Certified correlations of the spin-½ XX two-sublattice chain with a staggered field along z

Each cell n ∈ ℤ has spins aₙ and bₙ of length ½ (ħ = 1), and

H = Σₙ [aˣₙbˣₙ + aʸₙbʸₙ + bˣₙaˣₙ₊₁ + bʸₙaʸₙ₊₁ + 0.5 aᶻₙ − 0.5 bᶻₙ].

Bound the mean of O = aᶻₙ, averaged over n, in every ground state, and then other correlations.

Bounds are rounded outwards (lower ones down, upper ones up). Widths come from the printed bounds.

The spectrum of O runs from −0.5 to 0.5. A matrix-product state of bond dimension χ = 32 has energy at most U = −0.8388 per cell. A ground state of H is a trial state for H + tΣₙO, so if that operator's energy is at least L(t), then t⟨O⟩ ≥ L(t) − U.

For t = 0.25, that operator is the sum of the translates of

K = 0.22 (aˣ₁bˣ₁ + aʸ₁bʸ₁) + 0.78 (aˣ₂bˣ₂ + aʸ₂bʸ₂) + 0.78 (bˣ₁aˣ₂ + bʸ₁aʸ₂) + 0.22 (bˣ₂aˣ₃ + bʸ₂aʸ₃) − 0.02 aᶻ₁ + 0.79 aᶻ₂ − 0.02 aᶻ₃ − 0.25 bᶻ₁ − 0.25 bᶻ₂.

The lowest sectors of K begin at −0.928 for total Sᶻ = −½, −0.929 for ½ and −0.905 for 3/2. So ⟨O⟩ ≥ (−0.929 + 0.8388)/0.25 ≥ −0.361.

For t = −0.25, take

K = 0.32 (aˣ₁bˣ₁ + aʸ₁bʸ₁) + 0.68 (aˣ₂bˣ₂ + aʸ₂bʸ₂) + 0.68 (bˣ₁aˣ₂ + bʸ₁aʸ₂) + 0.32 (bˣ₂aˣ₃ + bʸ₂aʸ₃) − 0.02 aᶻ₁ + 0.29 aᶻ₂ − 0.02 aᶻ₃ − 0.25 bᶻ₁ − 0.25 bᶻ₂.

The lowest sectors of K begin at −0.774 for total Sᶻ = −½, −0.770 for ½ and −0.708 for 3/2. So ⟨O⟩ ≤ (−0.774 + 0.8388)/(−0.25) ≤ −0.259.

Averaged over translations, any state's density matrix on the consecutive sites a₁, b₁, a₂, b₂, a₃, b₃, a₄, b₄ (written a₁…b₄) has equal marginals on its first and last six spins. Minimizing the energy over all such matrices, at round values of t picked with hindsight from the optimization below, gives:

t | L(t) | ⟨O⟩
−0.2 | −0.7802 | ≤ −0.293
−0.1 | −0.8092 | ≤ −0.296
−0.05 | −0.8245 | ≤ −0.286
0.05 | −0.8562 | ≥ −0.348
0.1 | −0.8727 | ≥ −0.339
0.2 | −0.9067 | ≥ −0.340

With t optimized for each side, and shown rounded, the interval closes as follows. Each row rests on separate certificates, which are not printed. Widths are fractions of the operator's spectral range.

best cluster tried of each length, by L(0) | L(0) | best t (lower, upper) | ⟨O⟩ | width | time
a₁b₁a₂ | −0.926 | 2.5, −0.50 | −0.455 to −0.177 | 28% | 0.04 s
a₁…b₂ | −0.867 | 0.67, −0.461 | −0.382 to −0.178 | 20% | 0.06 s
a₁…a₃ | −0.8452 | 0.31, −0.2407 | −0.357 to −0.264 | 9.3% | 0.08 s
a₁…b₃ | −0.8441 | 0.27, −0.22 | −0.352 to −0.264 | 8.8% | 0.1 s
a₁…a₄ | −0.8401 | 0.13, −0.118 | −0.338 to −0.296 | 4.2% | 0.2 s
a₁…b₄ | −0.8401 | 0.13, −0.118 | −0.338 to −0.296 | 4.2% | 1 s

Without any U, a₁…b₄ allows −0.5 to 0.5; with U = −0.62499 (χ = 1), −0.491 to 0.103; with U = −0.8359 (χ = 2), −0.353 to −0.278.

The same method bounds other means. The last two columns, from the density matrix that gives L(0) and from the trial state, are uncertified.

operator | spectral range | proved on a₁…b₄ | width | at L(0) | trial state
aˣₙbˣₙ + aʸₙbʸₙ | 1 | −0.286 to −0.236 | 5.0% | −0.261 | −0.259
aᶻₙ | 1 | −0.338 to −0.296 | 4.2% | −0.318 | −0.321
bᶻₙ | 1 | 0.296 to 0.338 | 4.2% | 0.318 | 0.321
aᶻₙbᶻₙ | 0.5 | −0.183 to −0.154 | 5.8% | −0.169 | −0.170
aᶻₙaᶻₙ₊₁ | 0.5 | 0.083 to 0.112 | 5.8% | 0.098 | 0.099
aˣₙaˣₙ₊₁ + aʸₙaʸₙ₊₁ | 1 | 0.085 to 0.118 | 3.3% | 0.101 | 0.094
aᶻₙbᶻₙ₊₁ | 0.5 | −0.118 to −0.090 | 5.6% | −0.104 | −0.105
aˣₙbˣₙ₊₁ + aʸₙbʸₙ₊₁ | 1 | −0.097 to −0.040 | 5.7% | −0.069 | −0.054
aᶻₙaᶻₙ₊₂ | 0.5 | 0.085 to 0.116 | 6.2% | 0.101 | 0.103